The transverse-field Ising model on a polyhedron of 14 triangles and 1 quadrilateral, at Γ = 1.5

With Pauli matrices on 10 sites, H = C − Γ Σ Xᵢ and C = Σ J ZᵢZⱼ over 23 bonds:
J = −1 on the path 1–2–…–10, 1–4, 1–9, 2–4, 2–5, 2–9, 3–5, 4–9, 4–10, 5–7, 5–10, 6–10, 7–9, 7–10, 8–10
Bound the lowest energy E₀.

Bounds are rounded outwards (lower ones down, upper ones up), and the values g(b) are rounded down before they are summed. Errors come from the printed bounds.

C is least, −23, in 2 configurations, such as all up. So −23 − 10×1.5 = −38 ≤ E₀ ≤ −23. Give each site half of its bonds' energy, of size at most ½Σ|J|. Xᵢ anticommutes with that, so E₀ ≥ −4×√(1.5² + 1.5²) − 2×√(1.5² + 2.5²) − 4×√(1.5² + 3²) ≥ −27.733.

No off-diagonal element is positive, so E₀ ≥ min Hψ/ψ over configurations, for any ψ > 0 (Barta). Take ψ = r^(C/2) with r = 0.731. If flipping site i raises C by 2bᵢ, then Hψ/ψ = Σ g(bᵢ) with g(b) = −b/2 − 1.5×0.731ᵇ, which is at least −3.229 at b = 6, −2.814 at 5, −2.429 at 4, −2.086 at 3, −1.802 at 2, −1.597 at 1, −1.5 at 0, −1.552 at −1, −1.808 at −2, −2.341 at −3, −3.254 at −4, −4.687 at −5, −6.831 at −6. The worst configuration at each value of C:
C | configurations | down spins of the worst | Hψ/ψ
−23 | 2 | {} | 4g(6) + 2g(5) + 4g(3) ≥ −26.888
−17 | 8 | {1} | 2g(6) + g(5) + 2g(4) + 4g(3) + g(−3) ≥ −24.815
−13 | 4 | {2} | g(6) + g(5) + 3g(4) + 2g(3) + 2g(1) + g(−5) ≥ −25.383
−11 | 28 | {5} | g(6) + 2g(4) + 4g(3) + 2g(1) + g(−6) ≥ −26.456
−9 | 28 | {3,5} | g(6) + g(4) + 3g(3) + g(2) + 2g(1) + g(−1) + g(−4) ≥ −21.718
−7 | 40 | {2,6} | 3g(4) + 2g(3) + g(2) + 2g(1) + g(−3) + g(−5) ≥ −23.483
−5 | 80 | {1,5} | 2g(4) + 2g(3) + g(2) + 3g(1) + g(−3) + g(−6) ≥ −24.795
−3 | 112 | {2,7} | 2g(4) + 2g(2) + 4g(1) + 2g(−5) ≥ −24.224
−1 | 136 | {4,7} | g(3) + 3g(2) + 4g(1) + g(−5) + g(−6) ≥ −25.398
1 | 176 | {5,9} | 2g(2) + 6g(1) + 2g(−6) ≥ −26.848
3 | 204 | {1,5,9} | g(2) + 4g(1) + g(0) + 2g(−1) + g(−4) + g(−6) ≥ −22.879
5 | 148 | {2,4,7} | g(2) + 2g(1) + 2g(0) + 2g(−1) + g(−3) + g(−4) + g(−5) ≥ −21.382
7 | 52 | {2,4,6,8} | g(1) + 3g(0) + 2g(−1) + 3g(−3) + g(−4) ≥ −19.478
9 | 6 | {2,4,6,7,8} | 5g(−1) + 3g(−2) + g(−3) + g(−4) ≥ −18.779
So Barta's bound is E₀ ≥ −26.888.

The eigenvector certifies −25.67663 ≤ E₀ ≤ −25.67662. It has mean X ≈ 0.35, and weight ≈ 0.70 on the 2 minima of C. Optimized Barta and Rayleigh bounds, with sizes counted after symmetry, and errors from that upper end relative to the 2.67662 that it gains below −23:
  log ψ ∝ C (1 parameter): −26.881 (45%) and −25.334 (13%)
  a weight per bond (7 parameters): −26.208 (20%) and −25.359 (12%)
  + ZᵢZⱼ at distance 2 (15 parameters): −25.977 (11%) and −25.567 (4.1%)
  + all ZᵢZⱼ (16 parameters): −25.935 (9.7%) and −25.570 (4.0%)
  + any function of each bᵢ (28 parameters): −25.697 (0.76%) and −25.6737 (0.11%)
Minimizing ⟨H⟩ subject only to ⟨O†O⟩ ≥ 0 needs no enumeration. It gives −25.986 (12%; 52 moments) with O spanned by 1 and single Paulis, −25.986 (12%; 140 moments) with bond ZZ too and −25.691 (0.54%; 1024 moments, 1 s) with all bond strings.

The two simple lower bounds at other fields, each retuned:
Γ | anticommutation ≥ | r | Barta ≥ | E₀ ≤
0.25 | −23.15 | 0.53 | −23.20 | −23.07
1 | −25.25 | 0.677 | −24.92 | −24.19
3 | −38.20 | 0.8316 | −36.26 | −33.86
10 | −102.83 | 0.9479 | −101.42 | −100.65